Contact forces on a line: energy bounds for AAAABC with masses 6 : 2 : 1

Particles on a continuous line, at zero total momentum, have H = Σpᵢ²/2mᵢ − Σgᵢⱼ δ(xᵢ − xⱼ), with ħ = 1, masses m_A = 6, m_B = 2 and m_C = 1, and couplings g_AA = 2, g_AB = 2, g_AC = 3 and g_BC = 3. Like particles are bosons. Bound the bottom E of the spectrum of AAAABC, and test its stability.

Bounds given as decimals are rounded outwards (lower ones down, upper ones up), and decimal values of ε down. Percentages come from the printed numbers.

Pairs. If the kinetic energy is shared out as Σaᵢⱼpᵢⱼ², with pᵢⱼ conjugate to xᵢ − xⱼ, each attractive pair contributes at least −g²/4a. With μ the reduced mass, the naive a = 1/(10μ) drops the pairs' overall motion, and Hall and Post's a = (mᵢ + mⱼ)/(2μΣm) does not. Their optimized version also mixes spectators' momenta into each pᵢⱼ (particles are numbered alphabetically). Percentages are gaps to the best upper bound, relative to its size.
The attractive pairs AA, AB, AC and BC get a = (1/30, 1/15, 7/60, 3/20) and E ≥ 6 × (−30) + 4 × (−15) + 4 × (−135/7) − 15 = −2325/7 (113%), or a = (2/27, 8/81, 49/324, 1/12) and E ≥ 6 × (−27/2) + 4 × (−81/8) + 4 × (−729/49) − 27 = −20385/98 (33%). With p₁₂ = (p₁ − p₂)/2, p₁₅ = (p₁ − p₅)/2 + (9/40)(p₂ + p₃ + p₄) + (1/5)p₆, p₁₆ = (p₁ − p₆)/2 + (15/52)(p₂ + p₃ + p₄) + (7/26)p₅ and p₅₆ = (p₅ − p₆)/2 + (3/34)(p₁ + p₂ + p₃ + p₄), the shares can be a = (0.06912, 0.09344, 0.1597, 0.1888), rounded down, and E ≥ −197.9 (27%).

Orderings. Cut space into the orderings of the particles, and split each contact's g into shares y and y′ for the two orderings that meet there. In one ordering, give the particles numbers u that step up by y from left to right. Completing the squares |∂ᵢΨ + 2mᵢuᵢΨ|², with Σmu shifted to 0, absorbs those shares and leaves the energy ε = −2[Σmu² − (Σmu)²/Σm], so E ≥ min ε. One choice is y = g/2. Another is Barta's, 2mᵢuᵢ = −∂ᵢ ln ψ for ψ = exp(−Σκᵢⱼ|xᵢ − xⱼ|) with κ = μg, and then ε is ψ's local energy. Mirror images are counted together.
Here κ = 6 (AA), 3 (AB), 18/7 (AC) and 2 (BC).
ordering | ε for y = g/2 | 2mu from ψ | its ε
AAAABC | −111 | −165/7, −81/7, 3/7, 87/7, 10, 86/7 | −8370/49
AAAACB | −445/3 | −165/7, −81/7, 3/7, 87/7, 58/7, 14 | −7530/49
AAABAC | −3685/27 | −165/7, −81/7, 3/7, 4, 129/7, 86/7 | −8097/49
AAABCA | −781/3 | −165/7, −81/7, 3/7, 4, 50/7, 165/7 | −933/7
AAACAB | −6205/27 | −165/7, −81/7, 3/7, 22/7, 123/7, 14 | −960/7
AAACBA | −279 | −165/7, −81/7, 3/7, 22/7, 8, 165/7 | −873/7
AABAAC | −3877/27 | −165/7, −81/7, −2, 45/7, 129/7, 86/7 | −8118/49
AABACA | −7045/27 | −165/7, −81/7, −2, 45/7, 50/7, 165/7 | −936/7
AABCAA | −949/3 | −165/7, −81/7, −2, 2, 81/7, 165/7 | −5778/49
AACAAB | −6733/27 | −165/7, −81/7, −2, 39/7, 123/7, 14 | −6702/49
AACABA | −7885/27 | −165/7, −81/7, −2, 39/7, 8, 165/7 | −6093/49
ABAAAC | −397/3 | −165/7, −8, −39/7, 45/7, 129/7, 86/7 | −8433/49
ABAACA | −6565/27 | −165/7, −8, −39/7, 45/7, 50/7, 165/7 | −981/7
ACAAAB | −207 | −165/7, −50/7, −45/7, 39/7, 123/7, 14 | −1068/7
BAAAAC | −2773/27 | −14, −123/7, −39/7, 45/7, 129/7, 86/7 | −9042/49
Halving is limited by AABCAA, where u = (0, 1, 2, 7/2, 5, 6) and E ≥ −2[1569/4 − (159/2)²/27] = −949/3 (103%). Barta's choice is limited by BAAAAC, and gives E ≥ −9042/49 (18%).

Best shares. Maximizing min ε, with y + y′ ≥ g at each contact, is a convex problem, whose solution is rounded here. The last column compares its multipliers with the orderings' probabilities in the best one-term trial state, each rounded so that they add up to 1.
ordering | y | ε | probability
AAAABC | 1, 1, 1, 1.382, 3.197 | −156.8 | 0.122 / 0.117
AAAACB | 1, 1, 1, 2.889, −0.197 | −156.8 | 0.092 / 0.092
AAABAC | 1, 1, 1.022, 0.618, 3.849 | −156.7 | 0.083 / 0.083
AAABCA | 1, 1, 0.931, 2.365, −0.849 | −156.8 | 0.032 / 0.036
AAACAB | 1, 1, 1.682, 0.111, 1.836 | −156.8 | 0.060 / 0.063
AAACBA | 1, 1, 1.638, 0.635, 0.164 | −156.8 | 0.031 / 0.035
AABAAC | 1, 0.652, 0.978, 1, 3.832 | −156.8 | 0.077 / 0.076
AABACA | 1, 0.581, 1.069, 2.604, −0.832 | −156.8 | 0.030 / 0.034
AABCAA | 1, 0.539, 1.5, 0.396, 1 | −156.8 | 0.025 / 0.029
AACAAB | 1, 0.465, 1.318, 1, 1.818 | −156.8 | 0.056 / 0.058
AACABA | 1, 0.42, 1.362, 1.461, 0.182 | −156.8 | 0.029 / 0.033
ABAAAC | 0.276, 1.348, 1, 1, 3.803 | −156.8 | 0.089 / 0.086
ABAACA | 0.218, 1.419, 1, 2.58, −0.803 | −156.8 | 0.035 / 0.038
ACAAAB | −0.756, 2.535, 1, 1, 1.782 | −156.8 | 0.068 / 0.067
BAAAAC | 1.724, 1, 1, 1, 3.756 | −156.8 | 0.171 / 0.153
So E ≥ −156.8, and with six decimals in y, E ≥ −156.74 (0.38%, 0.1 s).

Upper bounds. The state exp(−Σ c × gap between neighbours) is continuous if each rate c depends only on the two groups that the gap separates, and an ordering then has weight Π1/c, as does its mirror image.
Barta's ψ has c = 165/7 (A|AAABC), 14 (B|AAAAC), 86/7 (C|AAAAB), 246/7 (AA|AABC), 221/7 (AB|AAAC), 215/7 (AC|AAAB), 156/7 (BC|AAAA), 243/7 (AAA|ABC) and 260/7 (AAB|AAC), and the weighted mean of its ε gives E ≤ −155.1. Rates (25, 14, 11, 36, 32, 31, 22, 35, 38) give −155.88, and a sum of six such terms gives −156.15 (8.1 s).

Result. The same method bounds the fragments, whose energies are the break-up thresholds. For the whole cluster, −156.74 ≤ E ≤ −156.15. The thresholds obey E(AAAAC) ≥ −104.78, E(AAAAB) ≥ −94.66, E(AAABC) ≥ −84.38 and E(AAAA) + E(BC) ≥ −63.00, and the rest are no lower than the last, so AAAABC is stable by at least 51.